Raising a lower bound with T1 and T2 operators, a few at a time: one B=C bond and one empty orbital of the molecule B=CC with its B–C2 bond stretched to 2.50 Å, in a state of higher spin

The molecule C₂H₅B (SMILES B=CC, with its heavy atoms numbered from the left), with its B–C2 bond stretched from 1.38 to 2.50 Å. Its heavy atoms lie in the xy plane. We keep 4 electrons in 5 localized RHF/def2-SVP orbitals, and freeze the other 18. Filled in the mean field: 1 = σ(B–C2), 2 = πz(B–C2). Empty: 3 = p(B), 4 = πz*(B–C2), 5 = σ*(B–C2).

Let a_p and b_p remove an up and a down electron from orbital p, and E_pq = a_p†a_q + b_p†b_q. Then H = Σ h_pq E_pq + ½ Σ (pq|rs) (E_pq E_rs − δ_qr E_ps) is defined by these rounded integrals, with h_pq = h_qp and (pq|rs) = (qp|rs) = (rs|pq). Any others are set to zero. That can drop small repulsion integrals. With that and the rounding, this H is only a model of the active space. Energies are in millihartree.
h11 = −1479, h22 = −1273, h33 = −1106, h44 = −1119, h55 = −1308, h13 = 4, h15 = 89, h24 = 53, h35 = −2
(11|11) = 460, (11|22) = 300, (11|33) = 399, (11|44) = 384, (11|55) = 385, (22|22) = 443, (22|33) = 219, (22|44) = 267, (22|55) = 447, (33|33) = 482, (33|44) = 401, (33|55) = 275, (44|44) = 420, (44|55) = 310, (55|55) = 576
(12|12) = 20, (13|13) = 58, (14|14) = 48, (15|15) = 91, (23|23) = 3, (24|24) = 69, (25|25) = 24, (34|34) = 22, (35|35) = 14, (45|45) = 17
(11|15) = 51, (11|24) = 30, (22|13) = −2, (22|15) = −75, (22|24) = −93, (33|15) = 89, (33|24) = 69, (44|15) = 61, (44|24) = 52, (55|15) = −92, (55|24) = −80
(12|14) = 20, (12|25) = −10, (12|45) = 16, (13|35) = 27, (14|25) = 9, (14|45) = 22, (15|24) = 62, (23|34) = 7, (25|45) = −7

Here we take a higher spin than the mean field has, and keep the same orbitals and geometry.

E₀ is the lowest energy of this finite-basis H for N↑ = 3 up and N↓ = 1 down electrons. Write u_p = a_p†a_p and d_p = b_p†b_p for the occupations. ⟨H⟩ is linear in the moments, the expectation values of normal-ordered products, which make up the reduced density matrices (RDMs). As H is real, we can take the state to be real, so that a product and its adjoint have the same moment. Minimizing ⟨H⟩ over all values of the moments that meet a chosen set of necessary conditions is a semidefinite program, and gives a lower bound (the variational 2-RDM method, or bootstrap).

The N-representability conditions that we impose are:
- Sum rules: ⟨(N↑ − 3)X⟩ = ⟨(N↓ − 1)X⟩ = 0, where X is 1, a_p†a_q or b_p†b_q.
- The square O†O has ⟨O†O⟩ ≥ 0 for every real combination O of the operators in a chosen basis, so that their moment matrix ⟨A†B⟩ is positive semidefinite. It has a block for each way of changing N↑ and N↓: a†a (with b†b and 1), a†b, b†a, aa, ba, bb, a†a†, a†b†, b†b†, a, b, a† and b†. Complete blocks give the P (pair), Q (hole pair) and G (particle–hole) conditions.

For a cubic operator O, the three-body terms cancel in the anticommutator {O†, O} = O†O + OO†, which we take as its square. So ⟨{O†, O}⟩ ≥ 0 is one more condition on the same moments (Erdahl). Cubic operators in the basis get blocks of their own, with entries ⟨{A†, B}⟩. The blocks are a†aa (with b†ba), b†bb (with a†ba), a†bb and b†aa, which if complete give the T2 condition, and aaa, baa, bba and bbb, which give T1. As in the T2′ condition, blocks a†aa and b†bb can also take linear operators L′ and L″, through ⟨(O + L′)†(O + L′) + (O + L″)(O + L″)†⟩ ≥ 0.

This H is small enough to diagonalize, so we do that first. To make a trial state, we take the main kets of the exact lowest state, and optimize and round their amplitudes. This trial state, which we don't normalize, gives an upper bound. In its kets, pq creates the singlet pair a_p†b_q† + a_q†b_p†, pp creates a_p†b_p†, and a lone p creates a_p†.
ψ = 500|11 2 3⟩ − 205|15 2 3⟩ + 119|11 3 4⟩ − 102|13 2 5⟩ − 70|55 2 3⟩ − 58|12 3 5⟩ − 32|55 3 4⟩ − 22|34 1 5⟩ − 21|15 3 4⟩ − 21|44 2 3⟩ − 13|22 3 4⟩ + 9|11 2 5⟩ − 4|33 1 2⟩
Its energy is U ≈ −3502.650, and its correlation energy, counted from the determinant of its most occupied natural orbitals, is 47. The orbitals hold 1.73, 0.95, 1.00, 0.05 and 0.27 electrons. By the gap we mean U minus the lower bound, and by a gain or loss a rise or fall of the lower bound. We also use E₀ to judge our progress and decide when to stop.

We start with every linear and quadratic operator in the basis. The bound is then −3504.078.

At each step we look for single operators or small groups that would rule out the current minimizer, and shortlist them, mainly by cheap estimates that use ψ. We try each candidate by solving again, and keep the one that raises the bound most per operator. Those that we show or work through are picked afterwards: the winner, and a sample that favours large gains and violations. Choices are made before rounding, and ties or very near ties are broken arbitrarily. Gains, losses and computed bounds follow from the rounded gaps, so a very small gain or loss shows as zero. Moments, matrix entries, weights and other diagnostics are each rounded from unrounded values, so they can disagree in the last digits, or show as zero when small. Numbers are computed in floating point unless they are called proved. Proved bounds are rounded outwards, and the windows between them come from the printed numbers, as do percentages. By the minimizer we mean the optimal moments, taken near their analytic centre if they aren't unique.

The dual solution is a certificate: it writes ⟨H⟩ as the bound plus nonnegative terms, such as weighted squares. A term's slack is its value in ψ, so the slacks add up to the gap and show where the bound, or ψ, falls short. In a tight certificate, an operator's square can therefore have a large weight only if the operator nearly annihilates ψ. A certificate's split into squares isn't unique, so squares that we quote in different places can come from different splits.

Step 1. The gap is 1.428. We try 12 candidates, and show 4.
Slack in each block or other part of the certificate, leaving out any that rounds to zero: a†a 0.86, a†b 0.30, ba 0.14, a†a† 0.13.
Terms with most slack, taking at most one from each block: the square of b1†b5 − 0.87 u5 + 0.7 a1†a5 + 1.5 + … with weight 187 has 0.73; the square of a5†b4 + 0.99 a2†b1 − 0.62 a1†b4 − 0.49 a1†b2 + … with weight 73 has 0.15.
Gains from some candidates: b1†a3a2, b1†a4a3 and b5†a3a2 → 0.024; b1a3a1 and b3a5a1 → 0.056; b3a3a2 and b3a4a3 → 0.024; b2a4a2 → 0.066.
A larger group can help where its members can't. So when progress is slow, we may also add many of a block's operators at once, and repeatedly drop those that the certificate needs least. Of the groups along the way that are small enough for one step (never over 14) and keep over 15% of the gain that the pruning starts with, we take the one that gains most per operator. Blocks that are hardly violated or lack fewer than four operators are left out. A dash means that the operators added gain too little to be worth pruning, or that pruning left no such group. In blocks a†aa and b†bb the pruning starts from only 64 of the missing operators.
block | lowest eigenvalue if complete | missing operators | gain from all | group left by pruning | its gain | per operator
a†aa | −0.012 | 185 | 1.402 | u2a5, a2†a5a4, u3a1, u3a5, a4†a2a1, u4a1, u4a5, u5a1, b1†b5a1, d1a5, b1†b5a5, b3†b1a3, b4†b1a4, d5a1 | 0.125 | 0.0089
b†bb | −0.013 | 185 | 1.368 | a2†b1a5, a2†b5a5, a4†b1a1, a4†b1a5, a4†b5a5 | 0.116 | 0.023
b†aa | −0.0064 | 50 | 0.291 | b1†a5a3, b2†a3a2, b2†a4a3, b5†a3a1, b5†a5a3 | 0.107 | 0.021
baa | −0.0087 | 50 | 1.402 | b1a2a1, b5a2a1, b5a4a1, b2a5a1, b4a4a2, b1a5a2, b5a5a2, b1a5a4, b5a5a4 | 0.778 | 0.086
We keep b1a2a1, b5a2a1, b5a4a1, b2a5a1, b4a4a2, b1a5a2, b5a5a2, b1a5a4 and b5a5a4.

In tables, O combines the new operators, and perhaps some already in the basis, so that its square has a negative average at the minimizer.

Step 2. The gap is 0.650. We try 23 candidates, and show 8.
Terms with most slack: the square of u5 + 0.99 u2 − 0.92 b1†b5 − 1.89 + … with weight 76 has 0.38.
The minimizer has ⟨u4⟩ = 0.09 (0.05 in ψ) and ⟨d2⟩ = 0.017 (0.010 in ψ). For A = b2a5a1, B = b4a4a2, C = b1a4a1 and D = b1a2a1,
⟨{A†, A}⟩ = 1 − ⟨u1⟩ − ⟨u5⟩ − ⟨d2⟩ + ⟨u1u5⟩ + ⟨u1d2⟩ + ⟨u5d2⟩ = 0.01238
⟨{A†, B}⟩ = 0, ⟨{B†, B}⟩ = 1 − ⟨u2⟩ − ⟨u4⟩ − ⟨d4⟩ + ⟨u2u4⟩ + ⟨u2d4⟩ + ⟨u4d4⟩ = 0.00995
⟨{A†, C}⟩ = ⟨a4†b1†b2a5⟩ = −0.02690, ⟨{B†, C}⟩ = ⟨a1†b1†b4a2⟩ = −0.00715, ⟨{C†, C}⟩ = 1 − ⟨u1⟩ − ⟨u4⟩ − ⟨d1⟩ + ⟨u1u4⟩ + ⟨u1d1⟩ + ⟨u4d1⟩ = 0.0818
⟨{A†, D}⟩ = ⟨a2†b1†b2a5⟩ = 0.08091, ⟨{B†, D}⟩ = −⟨a1†b1†b4a4⟩ = 0.0306, ⟨{C†, D}⟩ = −⟨a2†a4⟩ + ⟨u1a2†a4⟩ + ⟨d1a2†a4⟩ = −0.1539, ⟨{D†, D}⟩ = 1 − ⟨u1⟩ − ⟨u2⟩ − ⟨d1⟩ + ⟨u1u2⟩ + ⟨u1d1⟩ + ⟨u2d1⟩ = 0.705
So O = A + 0.4B + 0.2C − 0.09D has ⟨{O†, O}⟩ = −0.00018, against 0.00038 in ψ.
Adding b1a4a1 gains 0.035.
Other candidates:
add | O | ⟨{O†, O}⟩ | in ψ | gain
a3†b2a2, a3†b2a4 | a3†b2a2 − 0.21 a3†b2a4 | −0.00018 | 0.0047 | 0.000
b2a4a1, b2a5a2, b2a5a4 | b2a5a2 + 0.2 b2a4a1 − 0.17 b2a5a4 | −0.0023 | 0.00001 | 0.067
b1a3a2 | b5a5a2 − 0.47 b1a5a2 − 0.32 b5a5a4 + 0.22 b1a5a4 + 0.02 b1a3a2 | −0.000094 | 0.00022 | 0.029
b1a4a2, b2a5a2, b2a5a4 | b2a5a2 + 0.2 b1a4a2 − 0.2 b2a5a4 | −0.0023 | 0.0013 | 0.051
b2a4a2 | b2a4a2 − 0.4 b4a4a2 | −0.0034 | 0.00006 | 0.059
b1a4a3 | b5a5a2 − 0.47 b1a5a2 − 0.32 b5a5a4 + 0.22 b1a5a4 + 0.08 b1a4a3 | −0.000092 | 0.00042 | 0.021
b5a4a3 | b5a5a2 − 0.3 b5a5a4 − 0.25 b1a5a2 + 0.18 b5a2a1 + 0.18 b1a5a4 − 0.07 b5a4a3 | −0.000086 | 0.00026 | 0.002
We keep b2a4a2, which takes three electrons from πz(B–C2) and πz*(B–C2).

Step 3. The gap is 0.591. We try 22 candidates, and show 10.
(a) The minimizer has ⟨d2⟩ = 0.015 (0.010 in ψ) and ⟨u4⟩ = 0.08 (0.05 in ψ). For A = b2a5a2, B = b2a4a1, C = b1a4a2 and D = b2a5a4,
⟨{A†, A}⟩ = 1 − ⟨u2⟩ − ⟨u5⟩ − ⟨d2⟩ + ⟨u2u5⟩ + ⟨u2d2⟩ + ⟨u5d2⟩ = 0.0370
⟨{A†, B}⟩ = ⟨a1†a4†a5a2⟩ = −0.0491, ⟨{B†, B}⟩ = 1 − ⟨u1⟩ − ⟨u4⟩ − ⟨d2⟩ + ⟨u1u4⟩ + ⟨u1d2⟩ + ⟨u4d2⟩ = 0.086
⟨{A†, C}⟩ = ⟨a4†b1†b2a5⟩ = −0.0245, ⟨{B†, C}⟩ = ⟨a1†b2†b1a2⟩ = 0.025, ⟨{C†, C}⟩ = 1 − ⟨u2⟩ − ⟨u4⟩ − ⟨d1⟩ + ⟨u2u4⟩ + ⟨u2d1⟩ + ⟨u4d1⟩ = 0.040
⟨{A†, D}⟩ = −⟨a2†a4⟩ + ⟨u5a2†a4⟩ + ⟨d2a2†a4⟩ = 0.1716, ⟨{B†, D}⟩ = ⟨a1†a5⟩ − ⟨u4a1†a5⟩ − ⟨d2a1†a5⟩ = −0.178, ⟨{C†, D}⟩ = −⟨a2†b1†b2a5⟩ = −0.080, ⟨{D†, D}⟩ = 1 − ⟨u4⟩ − ⟨u5⟩ − ⟨d2⟩ + ⟨u4u5⟩ + ⟨u4d2⟩ + ⟨u5d2⟩ = 0.79
So O = A + 0.2B + 0.2C − 0.16D has ⟨{O†, O}⟩ = −0.0036, against 0.00013 in ψ.
Adding b2a4a1, b1a4a2, b2a5a2 and b2a5a4 gains 0.190.
(b) The minimizer has ⟨d2⟩ = 0.015 (0.010 in ψ) and ⟨u5⟩ = 0.1357 (0.1329 in ψ). For A = b2a5a2, B = b2a4a1 and C = b2a5a4,
⟨{A†, A}⟩ = 1 − ⟨u2⟩ − ⟨u5⟩ − ⟨d2⟩ + ⟨u2u5⟩ + ⟨u2d2⟩ + ⟨u5d2⟩ = 0.0370
⟨{A†, B}⟩ = ⟨a1†a4†a5a2⟩ = −0.0491, ⟨{B†, B}⟩ = 1 − ⟨u1⟩ − ⟨u4⟩ − ⟨d2⟩ + ⟨u1u4⟩ + ⟨u1d2⟩ + ⟨u4d2⟩ = 0.086
⟨{A†, C}⟩ = −⟨a2†a4⟩ + ⟨u5a2†a4⟩ + ⟨d2a2†a4⟩ = 0.1716, ⟨{B†, C}⟩ = ⟨a1†a5⟩ − ⟨u4a1†a5⟩ − ⟨d2a1†a5⟩ = −0.178, ⟨{C†, C}⟩ = 1 − ⟨u4⟩ − ⟨u5⟩ − ⟨d2⟩ + ⟨u4u5⟩ + ⟨u4d2⟩ + ⟨u5d2⟩ = 0.79
So O = A + 0.2B − 0.17C has ⟨{O†, O}⟩ = −0.0026, against 0.00001 in ψ.
Adding b2a4a1, b2a5a2 and b2a5a4 gains 0.106, though none of them helps alone.
Gains from other candidates: b1a4a1 → 0.019; b3a4a1 and b1a4a3 → 0.027; b4a5a1 → 0.024; b1a3a2 → 0.031; b1a4a2, b2a5a2 and b2a5a4 → 0.047; b3a5a2 → 0.014; b1a4a3 → 0.023; b1a4a3 and b3a5a4 → 0.028.
We keep b2a4a1, b1a4a2, b2a5a2 and b2a5a4. To see why b2a5a2 and b2a5a4 go together, note that (b2a5a2)†|11 3 4⟩ = (b2a5a4)†|11 2 3⟩. These kets have amplitudes 119 and 500 in ψ, so they cancel in the adjoint of b2a5a2 − 0.24 b2a5a4. Its square averages to 0.0022 in ψ, against 0.041 for b2a5a2 alone. The new certificate has b2a5a4 in the square of b2a5a2 + 0.19 b2a4a1 − 0.16 b2a5a4 + 0.11 b1a4a2, with weight 96, and its cross terms with b2a5a4 supply 31 of the coefficient 106 of ⟨a2†a4⟩ in ⟨H⟩.

Step 4. The gap is 0.401. We try 28 candidates, and show 6.
Slack by part: a†a 0.230, a†b 0.051, ba 0.097, a†a† 0.002, baa 0.021.
Terms with most slack: the square of u5 − 0.89 a2†a4 − 0.89 b1†b5 − 1.81 + … with weight 52 has 0.21; the square of b3a4 + 0.62 b4a3 + 0.22 b2a3 + 0.21 b3a2 + … with weight 62 has 0.05.
The minimizer has ⟨u4⟩ = 0.08 (0.05 in ψ). For A = b5a4a1, B = b1a4a1, C = b5a5a4 and D = b5a2a1,
⟨{A†, A}⟩ = 1 − ⟨u1⟩ − ⟨u4⟩ − ⟨d5⟩ + ⟨u1u4⟩ + ⟨u1d5⟩ + ⟨u4d5⟩ = 0.07461
⟨{A†, B}⟩ = −⟨b1†b5⟩ + ⟨u1b1†b5⟩ + ⟨u4b1†b5⟩ = −0.04650, ⟨{B†, B}⟩ = 1 − ⟨u1⟩ − ⟨u4⟩ − ⟨d1⟩ + ⟨u1u4⟩ + ⟨u1d1⟩ + ⟨u4d1⟩ = 0.0777
⟨{A†, C}⟩ = ⟨a1†a5⟩ − ⟨u4a1†a5⟩ − ⟨d5a1†a5⟩ = −0.2212, ⟨{B†, C}⟩ = −⟨a1†b1†b5a5⟩ = 0.1079, ⟨{C†, C}⟩ = 1 − ⟨u4⟩ − ⟨u5⟩ − ⟨d5⟩ + ⟨u4u5⟩ + ⟨u4d5⟩ + ⟨u5d5⟩ = 0.6788
⟨{A†, D}⟩ = −⟨a2†a4⟩ + ⟨u1a2†a4⟩ + ⟨d5a2†a4⟩ = −0.0021, ⟨{B†, D}⟩ = ⟨a2†b5†b1a4⟩ = 0.0627, ⟨{C†, D}⟩ = ⟨a1†a2†a5a4⟩ = −0.0041, ⟨{D†, D}⟩ = 1 − ⟨u1⟩ − ⟨u2⟩ − ⟨d5⟩ + ⟨u1u2⟩ + ⟨u1d5⟩ + ⟨u2d5⟩ = 0.119
So O = A + 0.3B + 0.27C − 0.15D has ⟨{O†, O}⟩ = −0.00078, against 0.00017 in ψ.
Adding b1a4a1 gains 0.060.
Other candidates:
add | O | ⟨{O†, O}⟩ | in ψ | gain
b2a3a1 | b2a4a2 − 0.4 b4a4a2 − 0.1 b2a3a1 + 0.03 b5a2a1 | −0.00025 | 0.00011 | 0.002
b4a5a1 | b4a5a1 − 0.7 b2a5a1 − 0.5 b4a4a2 + 0.15 b1a2a1 | −0.00067 | 0.000085 | 0.053
b2a3a2 | b2a5a2 + 0.2 b2a4a1 − 0.2 b2a3a2 − 0.16 b2a5a4 + 0.1 b1a4a2 | −0.00017 | 0.000089 | 0.001
b2a4a3 | b2a5a2 + 0.2 b2a4a1 − 0.16 b2a5a4 + 0.1 b1a4a2 − 0.06 b2a4a3 | −0.00010 | 0.00016 | 0.002
b2a5a3 | b2a4a2 − 0.4 b4a4a2 + 0.1 b2a5a3 | −0.00043 | 0.00016 | 0.001
We keep b1a4a1, which takes three electrons from σ(B–C2) and πz*(B–C2).

Step 5. The gap is 0.341. We try 29 candidates, and show 8.
(a) The minimizer has ⟨u5⟩ = 0.137 (0.133 in ψ). For A = b3a5a1, B = b1a3a1 and C = b4a4a3,
⟨{A†, A}⟩ = 1 − ⟨u1⟩ − ⟨u5⟩ − ⟨d3⟩ + ⟨u1u5⟩ + ⟨u1d3⟩ + ⟨u5d3⟩ = 0.0302
⟨{A†, B}⟩ = ⟨a3†b1†b3a5⟩ = −0.1471, ⟨{B†, B}⟩ = 1 − ⟨u1⟩ − ⟨u3⟩ − ⟨d1⟩ + ⟨u1u3⟩ + ⟨u1d1⟩ + ⟨u3d1⟩ = 0.721
⟨{A†, C}⟩ = 0, ⟨{B†, C}⟩ = −⟨a1†b1†b4a4⟩ = 0.031, ⟨{C†, C}⟩ = 1 − ⟨u3⟩ − ⟨u4⟩ − ⟨d4⟩ + ⟨u3u4⟩ + ⟨u3d4⟩ + ⟨u4d4⟩ = 0.033
So O = A + 0.2B − 0.2C has ⟨{O†, O}⟩ = −0.0010, against 0.00060 in ψ.
Adding b1a3a1, b3a5a1 and b4a4a3 gains 0.036, though none of them helps alone.
(b) The minimizer has ⟨u5⟩ = 0.137 (0.133 in ψ) and ⟨u4⟩ = 0.073 (0.048 in ψ). For A = b4a5a1, B = b2a5a1, C = b4a4a2 and D = b1a2a1,
⟨{A†, A}⟩ = 1 − ⟨u1⟩ − ⟨u5⟩ − ⟨d4⟩ + ⟨u1u5⟩ + ⟨u1d4⟩ + ⟨u5d4⟩ = 0.0015
⟨{A†, B}⟩ = −⟨b2†b4⟩ + ⟨u1b2†b4⟩ + ⟨u5b2†b4⟩ = −0.0034, ⟨{B†, B}⟩ = 1 − ⟨u1⟩ − ⟨u5⟩ − ⟨d2⟩ + ⟨u1u5⟩ + ⟨u1d2⟩ + ⟨u5d2⟩ = 0.0109
⟨{A†, C}⟩ = ⟨a1†a5†a4a2⟩ = 0.0009, ⟨{B†, C}⟩ = 0, ⟨{C†, C}⟩ = 1 − ⟨u2⟩ − ⟨u4⟩ − ⟨d4⟩ + ⟨u2u4⟩ + ⟨u2d4⟩ + ⟨u4d4⟩ = 0.0117
⟨{A†, D}⟩ = ⟨a2†b1†b4a5⟩ = −0.0325, ⟨{B†, D}⟩ = ⟨a2†b1†b2a5⟩ = 0.0789, ⟨{C†, D}⟩ = −⟨a1†b1†b4a4⟩ = 0.031, ⟨{D†, D}⟩ = 1 − ⟨u1⟩ − ⟨u2⟩ − ⟨d1⟩ + ⟨u1u2⟩ + ⟨u1d1⟩ + ⟨u2d1⟩ = 0.707
So O = A − 0.5B − 0.4C + 0.12D has ⟨{O†, O}⟩ = −0.0013, against 0.00005 in ψ.
Adding b4a5a1 gains 0.101.
Gains from other candidates: b1a3a2 → 0.029; b3a3a2 → 0.020; b5a3a2 → 0.004; b4a5a2 and b4a5a4 → 0.082; b1a4a3 → 0.014; b5a4a3 → 0.001.
We keep b4a5a1, which takes three electrons from σ(B–C2), πz*(B–C2) and σ*(B–C2).

Step 6. The gap is 0.240. We try 29 candidates.
Terms with most slack: the square of a1†a5 + 0.74 b1†b5 − 0.69 u5 + 1.17 + … with weight 54 has 0.10; the square of b3a4 + 0.46 b4a3 + 0.21 b3a2 + 0.15 b2a3 + … with weight 87 has 0.034.
As a check, we then solve for each operator not yet in block baa, with these gains: b2a2a1 → 0.001; b3a2a1 → 0.007; b4a2a1 → 0.000; b1a3a1 → 0.000; b2a3a1 → 0.001; b3a3a1 → 0.000; b4a3a1 → 0.000; b5a3a1 → 0.000; b3a4a1 → 0.004; b4a4a1 → 0.003; b1a5a1 → 0.003; b3a5a1 → 0.000; b5a5a1 → 0.002; b1a3a2 → 0.019; b2a3a2 → 0.000; b3a3a2 → 0.020; b4a3a2 → 0.000; b5a3a2 → 0.002; b3a4a2 → 0.000; b5a4a2 → 0.000; b3a5a2 → 0.012; b4a5a2 → 0.014; b1a4a3 → 0.011; b2a4a3 → 0.002; b3a4a3 → 0.027; b4a4a3 → 0.000; b5a4a3 → 0.001; b1a5a3 → 0.000; b2a5a3 → 0.002; b3a5a3 → 0.000; b4a5a3 → 0.002; b5a5a3 → 0.000; b3a5a4 → 0.004; b4a5a4 → 0.002.
The best of these is also the best of our candidates. We keep b3a4a3, which takes three electrons from p(B) and πz*(B–C2).

Step 7. The gap is 0.213. We try 28 candidates, and show 7.
Slack by part: a†a 0.105, a†b 0.019, ba 0.071, a†a† 0.002, baa 0.016.
add | O | ⟨{O†, O}⟩ | in ψ | gain
b3a3a2 | b3a3a2 − 0.8 b4a5a1 − 0.7 b3a4a3 − 0.3 b1a4a1 + 0.13 b1a5a4 − 0.1 b1a2a1 | −0.00018 | 0.00046 | 0.037
b3a4a2, b2a4a3 | b2a5a2 + 0.3 b3a4a2 + 0.2 b1a4a2 − 0.2 b2a4a3 − 0.16 b2a5a4 + 0.15 b2a4a1 | −0.00051 | 0.00024 | 0.002
b4a5a2 | b2a5a2 + 0.17 b2a4a1 − 0.16 b2a5a4 + 0.14 b1a4a2 − 0.05 b4a5a2 | −0.000078 | 0.000062 | 0.014
b1a4a3, b2a5a3, b3a5a4 | b2a4a2 − 0.4 b4a4a2 + 0.2 b2a5a3 + 0.1 b1a4a3 − 0.02 b3a5a4 | −0.00080 | 0.00012 | 0.020
b2a4a3 | b2a5a2 + 0.17 b2a4a1 − 0.16 b2a5a4 + 0.14 b1a4a2 − 0.1 b2a4a3 | −0.00015 | 0.00038 | 0.002
b2a5a3 | b2a4a2 − 0.4 b4a4a2 + 0.1 b2a5a3 | −0.00041 | 0.00016 | 0.002
b4a5a3 | b4a5a1 − b4a4a2 + 0.9 b2a4a2 − 0.8 b2a5a1 − 0.3 b4a5a3 + 0.15 b1a2a1 | −0.0012 | 0.00041 | 0.003
We keep b3a3a2, which takes three electrons from πz(B–C2) and p(B). The new certificate has b3a3a2 in the square of b4a5a1 − 0.65 b2a5a1 − 0.52 b3a3a2 + 0.34 b3a4a3 + …, with weight 85, and its cross terms with b3a3a2 supply 31 of the coefficient 124 of ⟨u3a2†a4⟩ in ⟨H⟩.

Step 8. The gap is 0.176. We try 27 candidates, and show 5.
add | O | ⟨{O†, O}⟩ | in ψ | gain
b1a3a2 | b5a5a2 + 0.63 b5a2a1 − 0.37 b1a5a2 + 0.226 b1a2a1 − 0.21 b5a5a4 + 0.02 b1a3a2 | −0.000061 | 0.00014 | 0.013
b4a5a2 | b2a5a2 + 0.17 b2a4a1 − 0.16 b2a5a4 + 0.15 b1a4a2 − 0.05 b4a5a2 | −0.000085 | 0.000048 | 0.013
b1a4a3, b2a5a3 | b2a4a2 − 0.4 b4a4a2 + 0.2 b2a5a3 + 0.06 b1a4a3 | −0.00066 | 0.00023 | 0.013
b2a5a3 | b2a4a2 − 0.4 b4a4a2 + 0.2 b2a5a3 | −0.00041 | 0.00044 | 0.002
b4a5a3 | b2a4a2 − b4a4a2 + 0.9 b4a5a1 − 0.7 b2a5a1 − 0.3 b4a5a3 + 0.14 b1a2a1 | −0.0012 | 0.00045 | 0.002
We keep b1a3a2, which takes three electrons from σ(B–C2), πz(B–C2) and p(B).

Step 9. The gap is 0.163. We try 27 candidates, and show 5.
Terms with most slack: the square of a1†a5 + 0.67 b1†b5 − 0.67 u2 + 1.13 + … with weight 45 has 0.071; the square of b3a4 + 0.37 b4a3 + 0.21 b3a2 + 0.12 b2a3 + … with weight 116 has 0.029.
add | O | ⟨{O†, O}⟩ | in ψ | gain
b5a3a2 | b5a2a1 + 0.58 b5a5a2 + 0.32 b1a2a1 − 0.12 b5a5a4 + 0.07 b5a3a2 + 0.025 b1a3a2 | −0.000059 | 0.00013 | 0.006
b4a5a2 | b2a5a2 + 0.17 b2a4a1 − 0.16 b2a5a4 + 0.15 b1a4a2 − 0.05 b4a5a2 | −0.000087 | 0.000048 | 0.014
b2a4a3 | b2a5a2 − 0.164 b2a5a4 + 0.16 b2a4a1 + 0.14 b1a4a2 − 0.04 b2a4a3 | −0.000057 | 0.00012 | 0.001
b2a5a3 | b2a4a2 − 0.4 b4a4a2 + 0.2 b2a5a3 + 0.03 b1a3a2 | −0.00066 | 0.00016 | 0.006
b4a5a3 | b4a5a1 + 0.9 b2a4a2 − 0.9 b4a4a2 − 0.8 b2a5a1 − 0.3 b4a5a3 + 0.15 b1a2a1 | −0.0010 | 0.00021 | 0.004
We keep b4a5a2, which takes three electrons from πz(B–C2), πz*(B–C2) and σ*(B–C2). The new certificate has b4a5a2 in the square of b2a5a2 + 0.17 b2a4a1 − 0.17 b2a5a4 − 0.04 b4a5a2 + …, with weight 158.

Step 10. The gap is 0.149. We try 25 candidates, and show 4.
add | O | ⟨{O†, O}⟩ | in ψ | gain
b2a4a3 | b2a5a2 − 0.164 b2a5a4 + 0.16 b2a4a1 + 0.14 b1a4a2 − 0.05 b4a5a2 − 0.04 b2a4a3 | −0.000034 | 0.00012 | 0.001
b2a5a3 | b2a4a2 − 0.4 b4a4a2 + 0.2 b2a5a3 + 0.02 b1a3a2 | −0.00051 | 0.00010 | 0.006
b4a5a3 | b4a5a1 + 0.9 b2a4a2 − 0.9 b4a4a2 − 0.8 b2a5a1 − 0.3 b4a5a3 + 0.15 b1a2a1 | −0.00082 | 0.00021 | 0.003
b4a5a4 | b2a5a2 − 0.39 b4a5a2 + 0.2 b2a4a1 − 0.17 b2a5a4 + 0.08 b4a5a4 | −0.00021 | 0.00032 | 0.027
We keep b4a5a4, which takes three electrons from πz*(B–C2) and σ*(B–C2). The new certificate has b4a5a4 in the square of b2a5a2 − 0.22 b4a5a2 + 0.18 b2a4a1 + 0.04 b4a5a4 + …, with weight 152.

Step 11. The gap is 0.122. We try 25 candidates, and show 5.
Terms with most slack: the square of a1†a5 − 0.53 u2 + 0.5 a2†a4 + 0.87 + … with weight 43 has 0.037; the square of b3a4 + 0.32 b4a3 + 0.22 b3a2 + 0.15 b4a1 + … with weight 122 has 0.023.
add | O | ⟨{O†, O}⟩ | in ψ | gain
b3a2a1, b5a3a2 | b3a2a1 − 0.9 b5a5a2 − 0.8 b5a3a2 − 0.6 b5a4a1 + 0.5 b1a5a2 − 0.33 b1a3a2 | −0.0010 | 0.0013 | 0.007
b4a2a1 | b2a5a2 − 0.6 b4a5a2 − 0.4 b4a2a1 + 0.2 b2a4a1 − 0.17 b2a5a4 + 0.12 b4a5a4 | −0.00024 | 0.000038 | 0.021
b4a3a1 | b4a5a1 − 0.4 b4a3a1 + 0.2 b1a4a1 − 0.2 b4a4a2 + 0.1 b1a2a1 − 0.03 b5a5a4 | −0.00015 | 0.00020 | 0.002
b2a5a3 | b2a4a2 − 0.4 b4a4a2 + 0.2 b2a5a3 − 0.1 b2a5a1 + 0.02 b1a3a2 | −0.00032 | 0.000043 | 0.006
b4a5a3 | b4a5a1 + 0.9 b2a4a2 − 0.9 b4a4a2 − 0.7 b2a5a1 − 0.3 b4a5a3 + 0.14 b1a2a1 | −0.00044 | 0.00025 | 0.003
We keep b4a2a1, which takes three electrons from σ(B–C2), πz(B–C2) and πz*(B–C2).

With 22 operators added, the bound is −3502.751 and the gap is 0.101. We stop here, because little is left to gain in this way.

Gains from completing one block: a†aa → 0.075; b†bb → 0.071; a†bb → 0.000; b†aa → 0.002; aaa → 0.000; baa → 0.075; bba → 0.000; bbb → 0.000.
Completing every cubic block would leave a gap of 0.026.

To see which of the first 10 choices still matter, we take each out of the final basis in turn:
operators | gain when added | loss if removed now
b1a2a1, b5a2a1, b5a4a1, b2a5a1, b4a4a2, b1a5a2, b5a5a2, b1a5a4, b5a5a4 | 0.778 | 1.101
b2a4a2 | 0.059 | 0.103
b2a4a1, b1a4a2, b2a5a2, b2a5a4 | 0.190 | 0.300
b1a4a1 | 0.060 | 0.059
b4a5a1 | 0.101 | 0.056
b3a4a3 | 0.027 | 0.032
b3a3a2 | 0.037 | 0.030
b1a3a2 | 0.013 | 0.018
b4a5a2 | 0.014 | 0.059
b4a5a4 | 0.027 | 0.045

Call an orbital full if it holds over 1.5 electrons in ψ, empty if under 0.5, and otherwise half-full. This is what the bound loses when a whole class of operators is taken out of the basis, leaving aside the constant and any linear operators:
takes electrons from | puts them into | operators | loss
full, full, half-full | – | 1 | 0.128
empty, full, half-full | – | 6 | 0.580
empty, full, full | – | 1 | 0.059
empty, empty, full | – | 3 | 0.319
full, half-full, half-full | – | 1 | 0.018
half-full, half-full, half-full | – | 1 | 0.030
empty, half-full, half-full | – | 3 | 0.450
empty, empty, half-full | – | 4 | 0.652
empty, empty, empty | – | 2 | 0.385

A cheaper search takes the candidate with the highest score per operator at each step, without trying the others. Let −v be the lowest eigenvalue that the candidate's block would have at the minimizer, and s the average in ψ of that eigenvector's square. From the same start, each score picks up to 14 operators, and stops sooner if it finds no candidate that fits. These are its picks, and the gap after each:
By the violation v: b2a4a2 → 1.362; b4a4a2 → 1.319; b3a4a3 → 1.312; b1a5a2, b5a5a2 and b5a5a4 → 1.125; b3a3a2 → 1.085; b1a4a1 and b2a5a1 → 0.868; b5a4a1 → 0.826; b4a5a1 → 0.647; b1a2a1 → 0.582; b1a5a4 → 0.476; b3a5a4 → 0.441.
By the relative violation v/(v + s): b2a4a2 → 1.362; b4a4a2 → 1.319; b1a5a2 → 1.317; b5a2a1 → 1.311; b2a5a1 → 1.272; b1a4a1 → 1.117; b1a5a4 → 1.101; b4a5a1 → 1.027; b5a5a2 → 0.912; b5a5a4 → 0.664; b5a4a1 → 0.638; b1a2a1 → 0.556; b3a4a3 → 0.495; b3a3a2 → 0.421.
By their product v²/(v + s): b2a4a2 → 1.362; b4a4a2 → 1.319; b3a4a3 → 1.312; b1a5a2, b5a5a2 and b5a5a4 → 1.125; b3a3a2 → 1.085; b1a4a1 and b2a5a1 → 0.868; b4a5a1 → 0.700; b5a4a1 → 0.647; b1a2a1 → 0.582; b1a5a4 → 0.476; b5a2a1 → 0.421.
The search above, which also added many operators at once and pruned them, left 0.401 after 14 operators.

The sum-of-squares certificate for the conditions that we chose, rounded to rational numbers and verified in exact arithmetic, proves E₀ ≥ −3502.751. These are some of its main squares:
weight | operator | slack
223 | a1†b5 + 0.44 a1†b1 − 0.33 a5†b1 − 0.17 a5†b5 + … | 0.0002
192 | b5a5a2 + 0.55 b5a2a1 − 0.39 b5a5a4 − 0.3 b1a5a2 + … | 0.004
147 | b2a5a2 − 0.34 b4a5a2 − 0.21 b4a2a1 + 0.18 b2a4a1 + … | 0.002
98 | b4a5a1 − 0.45 b3a3a2 − 0.37 b4a4a2 + 0.33 b1a4a1 + … | 0.002
53 | b2a5a1 + 0.87 b2a4a2 − 0.52 b5a4a1 + 0.49 b1a5a4 + … | 0.002
14 | b5a2a1 + 0.73 b2a4a2 + 0.53 b5a4a1 − 0.44 b1a5a4 + … | 0.001
The operator a5†b1 + 2.9 a5†b5 takes an electron from the combination of orbitals φ1 + 2.9φ5 (where φ_p is orbital p), which holds only 0.05 down electrons. So its square averages to only 0.035 in ψ, against 0.75 for a5†b1 alone.
Note that (b5a5a2)†|11 3 4⟩ = (b5a5a4)†|11 2 3⟩. These kets have amplitudes 119 and 500 in ψ, so they cancel in the adjoint of b5a5a2 − 0.24 b5a5a4. Its square averages to 0.017 in ψ, against 0.054 for b5a5a2 alone.

With the trial state, we have proved −3502.751 ≤ E₀ ≤ −3502.649, a window of 0.102, or 0.22% of ψ's correlation energy. Our earlier diagonalization gave E₀ ≈ −3502.675, so the lower bound is off by 0.076 and the upper by 0.026.